Lower bounds from smaller clusters, for α p̄ p̄ π⁻

Four point charges move in continuous three-dimensional space, with H = Σ pᵢ²/2mᵢ + Σᵢ<ⱼ qᵢqⱼ/rᵢⱼ and ħ = 1. Particles 1 to 4 are α, p̄, p̄, π⁻, with charges +2, −1, −1, −1 and masses 35.28, 8.88, 8.88, 1.321 in muon masses, so that energies are in muonic hartree. Only Coulomb forces act, and nothing decays. E is the bottom of the spectrum, at zero total momentum, with identical particles symmetric in space. Labels such as 12 name groups of particles. Bound E by splitting H.

Bounds are rounded outwards (lower ones down, upper ones up), with each ν in the sums over pairs rounded down. Gaps, and percentages of them, come from the printed numbers.

If H is split into pieces, E is at least the sum of their ground energies. An attraction −g/r with kinetic energy νk²/2, where the momentum k is conjugate to the separation, has the ground energy −g²/(2ν). An isolated pair has ν = 1/mᵢ + 1/mⱼ:
attracting pairs | g | ν | energy alone
12, 13 | 2 | 1/35.28 + 1/8.88 | −14.19
14 | 2 | 1/35.28 + 1/1.321 | −2.547

Drop the repulsions (23, 24, 34) and divide each particle's kinetic energy equally among its attractions. Rounded down, the pairs get ν₁₂ = ν₁₃ = 0.1220; ν₁₄ = 0.7664, so E ≥ −½[2 × 4/0.1220 + 4/0.7664] ≥ −35.397. Better, particle 1 gives 0.5 to 12 and 0.5 to 13. Then ν₁₂ = ν₁₃ = 0.1267; ν₁₄ = 0.7570, and E ≥ −½[2 × 4/0.1267 + 4/0.7570] ≥ −34.213.

At zero total momentum p₁ can be eliminated, and any combination Σcₙpₙ with cⱼ − cᵢ = 1 (and c₁ = 0) is conjugate to the separation of i and j. A semidefinite program picks
k₁₂ = p₂ + 0.102p₃ + 0.159p₄, ν₁₂ = 0.1393
k₁₃ = 0.102p₂ + p₃ + 0.159p₄, ν₁₃ = 0.1393
k₁₄ = 0.005p₂ + 0.005p₃ + p₄, ν₁₄ = 0.777
To three decimals, Σνk² is 0.141p₂² + 0.141p₃² + 0.784p₄² + 0.057p₂·p₃ + 0.057p₂·p₄ + 0.057p₃·p₄, and twice the kinetic energy is 0.141p₂² + 0.141p₃² + 0.785p₄² + 0.057p₂·p₃ + 0.057p₂·p₄ + 0.057p₃·p₄. Unrounded, the latter minus the former is positive semidefinite. So E ≥ −½[2 × 4/0.1393 + 4/0.777] ≥ −31.290.

A triple can also keep part of a repulsion. Each takes a positive part of the kinetic form, which fixes its three ν (rounded here, with their shares of the isolated values; the rest of each is spent in triples that lack that pair). Its energy is at least inf (hφ)/φ for its Hamiltonian h and any φ > 0 (Barta). Here log φ is a polynomial of 255 terms in compactified distances, and Bernstein expansions verify the infimum. With optimized shares:
123: potential −1.8/r₁₂ − 1.8/r₁₃ + 1/r₂₃, with ν₁₂ = 0.1252 (89%), ν₁₃ = 0.1252 (89%), ν₂₃ = 0.1942 (86%). Its pair 12 alone would have −12.94, and the triple is above −18.0519.
124 (and likewise 134): potential −0.2/r₁₂ − 1/r₁₄ + 1/r₂₄, with ν₁₂ = 0.01571 (11%), ν₁₄ = 0.39267 (50%), ν₂₄ = 0.35205 (40%). Its pair 12 alone would have −1.273, and the triple is above −1.3411.
So E ≥ −18.0519 − 2 × 1.3411 ≥ −20.735.

From above, the separately calculated fragments 123 + 4 give E ≤ −20.504, which 200 correlated Gaussians don't improve. Relative to that energy:
pieces | E ≥ | gap | seconds
pairs, equal shares | −35.397 | 73% | –
pairs, tuned shares | −34.213 | 67% | –
pairs, mixed momenta | −31.290 | 53% | 0.02
triples | −20.735 | 1.1% | 38
Thus −20.735 ≤ E ≤ −20.504, from the row for triples. Triples close 98% of the gap that pairs leave.

The rest is uncertified. The triples' own trial energies add up to −20.550, so up to about 80% of their gap comes from bounding them, and the rest from the splitting. With the repulsions dropped, the best triples would give about −31.2. The last column is the loss, relative to |E|, of the best splitting without that triple and its copies.
triple | loss without it
123 | 40%
124 (×2) | 12%